First hole band in a continuum model of alternately twisted trilayer WS₂ at 2.5°, with a 40 meV bias

Take a moiré period of 7.3 nm and a mass of 0.4 mₑ, rounded so that a wave p = (h, j), in reciprocal vectors 60° apart, costs 94|p|² = 94(h² + hj + j²) meV. Summing over g = (1, 0), (−1, 1), (0, −1), and with illustrative couplings, one valley's holes see −10 Σ cos(g·r + 75°) + 20 in layer 1, −20 Σ cos(g·r − 75°) in layer 2 and −10 Σ cos(g·r + 75°) − 20 in layer 3. Tunnelling out of layer 2 multiplies by −6 Σ exp(iq·r), over q = (−1/3, −1/3), (2/3, −1/3), (−1/3, 2/3). Bloch vector k has p = k + G + K in layers 1 and 3 and k + G − K in layer 2, with K = (1/3, 1/3). G is any reciprocal vector. With bands E₁(k) ≤ E₂(k) ≤ …, bound the first one's width W and the gap Δ = min E₂ − max E₁, and test whether the band is topological.

Bounds not marked as approximate are rounded outwards (lower ones down, upper ones up), scaled squared distances up and margins down. Percentages and bounds on W and Δ come from the printed numbers.

The potential is at least −42.5 and the tunnelling at most 25.5 in norm, so H ≥ 94|p|² − 68. Using that on the waves beyond a cutoff, in the Schur complement, gives a lower matrix to set against Ritz's. At Γ and ±K, combine each wave with its turns by 120°, which takes (1, 0) to (−1, 1), and by 240°, weighted by 1, ωᵐ and ω²ᵐ, with ω = exp(2πi/3). H conserves this rotation index m, and the waves with |p|² ≤ 1/3 give these small matrices:

k | m | layer: diagonal entry | size of coupling | lowest level ≤ | with more waves
Γ | 0 | 1: 94/3 + 20 − 10 cos 75° ≈ 48.75; 2: 94/3 − 20 cos 75° ≈ 26.16; 3: 94/3 − 20 − 10 cos 75° ≈ 8.75 | 12, 12 | 2.0 | [0.6, 0.7]
Γ | 1 | 1: 94/3 + 20 − 10 cos 195° ≈ 60.99; 2: 94/3 − 20 cos 195° ≈ 50.65; 3: 94/3 − 20 − 10 cos 195° ≈ 20.99 | 6, 6 | 19.8 | [17.1, 17.2]
Γ | 2 | 1: 94/3 + 20 − 10 cos 315° ≈ 44.26; 2: 94/3 − 20 cos 315° ≈ 17.19; 3: 94/3 − 20 − 10 cos 315° ≈ 4.26 | 6, 6 | 1.8 | [1.2, 1.3]
K | 0 | 1: 94/3 + 20 − 10 cos 75° ≈ 48.75; 2: 0; 3: 94/3 − 20 − 10 cos 75° ≈ 8.75 | 6√3, 6√3 | −8.2 | [−12.7, −12.6]
K | 1 | 1: 94/3 + 20 − 10 cos 315° ≈ 44.26; 3: 94/3 − 20 − 10 cos 315° ≈ 4.26 | 0 | 4.3 | [2.8, 2.9]
K | 2 | 1: 94/3 + 20 − 10 cos 195° ≈ 60.99; 3: 94/3 − 20 − 10 cos 195° ≈ 20.99 | 0 | 21.0 | [18.4, 18.5]
−K | 0 | 1: 20; 2: 94/3 − 20 cos 75° ≈ 26.16; 3: −20 | 6√3, 6√3 | −22.3 | [−24.0, −23.9]
−K | 1 | 2: 94/3 − 20 cos 315° ≈ 17.19 | – | 17.2 | [12.8, 12.9]
−K | 2 | 2: 94/3 − 20 cos 195° ≈ 50.65 | – | 50.7 | [40.8, 40.9]

In the whole zone |k| ≤ 1/√3, and one lower matrix serves for all levels below 13 if the omitted waves lie higher:

waves | omitted waves at least | upper − lower for E₁ and E₂ at the corners
36 | 94(√(13/3) − 1/√3)² − 68 ≈ 145 | up to about 0.15
63 | 94(√(19/3) − 1/√3)² − 68 ≈ 286 | up to about 0.0032

The rotations and a mirror with complex conjugation leave 1/6 of the zone, a triangle with corners Γ = (0, 0), K′ = (2/3, −1/3) and K = (1/3, 1/3) (K′ is equivalent to −K). Cut it into cells, and let μ ≤ E₁ be the lower matrix's least eigenvalue. For any point c, μ − 94|k − c|² is concave in k, so its least value at the corners bounds the whole cell. With rounded entries, four triangles give E₁ ≥ −24.1:

corners | μ there | c | 94 × squared distance to c | least difference
Γ, (1/3, −1/6), K | 0.6, −16.9, −12.7 | (0.33, 0.04) | 11.7, 4.0, 8.2 | −20.9
(1/3, −1/6), (1/2, −1/4), (1/2, 0) | −16.9, −22.2, −17.5 | (0.5, −0.22) | 2.1, 0.1, 4.6 | −22.3
(1/3, −1/6), (1/2, 0), K | −16.9, −17.5, −12.7 | (0.33, 0.04) | 4.0, 2.3, 8.2 | −20.9
(1/2, −1/4), K′, (1/2, 0) | −22.2, −24.0, −17.5 | (0.65, −0.3) | 1.7, 0.1, 6.4 | −24.1

From above, freeze each cell's lowest state at its centre. Its energy is convex in k, so the corners prove E₁ ≤ 2.9:

corners | frozen state's energy there
Γ, (1/3, −1/6), (1/6, 1/6) | 2.9, −14.6, −5.4
(1/6, 1/6), (1/3, −1/6), K | −7.9, −9.3, −5.3
(1/3, −1/6), (1/2, 0), K | −13.7, −17.0, −1.1
(1/3, −1/6), K′, (1/2, 0) | −16.5, −23.5, −16.7

E₂ is bounded from below like E₁, after adding to the lower matrix a large multiple of the projector on the centre's lowest state, which has rank one. Conversely, E₁ ≤ −23.911 at −K, E₁ ≥ 0.655 at Γ and E₂ ≤ −2.194 at about (0.445, 0.105), found by the bisection below, so Δ ≤ −2.849 and W ≥ 24.566. The slack is the distance to that, as a share of it. Now bisect the worst cell repeatedly, each half keeping its parent's bound if that is better. Here the corner values and distances aren't rounded.

triangles, at most | min E₁ ≥ | max E₁ ≤ | min E₂ ≥ | W ≤ | slack | time
4 | −24.0 | 2.9 | −5.8 | 26.9 | 9.5% | 0.1 s
16 | −23.912 | 0.686 | −2.370 | 24.598 | 0.13% | 0.6 s
64 | −23.912 | 0.686 | −2.198 | 24.598 | 0.13% | 1.4 s

So 24.566 ≤ W ≤ 24.598 and −2.884 ≤ Δ ≤ −2.849 meV. The bands overlap in energy, so these bounds don't show that band 1 is separate, or decide its Chern number.

As the tunnelling varies from its 6 meV, these are the lowest state's m and the least margin by which it lies below the next:

tunnelling | Γ | K | −K
2 | 2, by 4.1 | 0, by 9.9 | 0, by 35
5 | 2, by 0.84 | 0, by 13 | 0, by 35
12 | 0, by 10 | 0, by 26 | 0, by 35
30 | 0, by 38 | 0, by 58 | 0, by 59

So bands 1 and 2 touch at Γ between 5 and 12.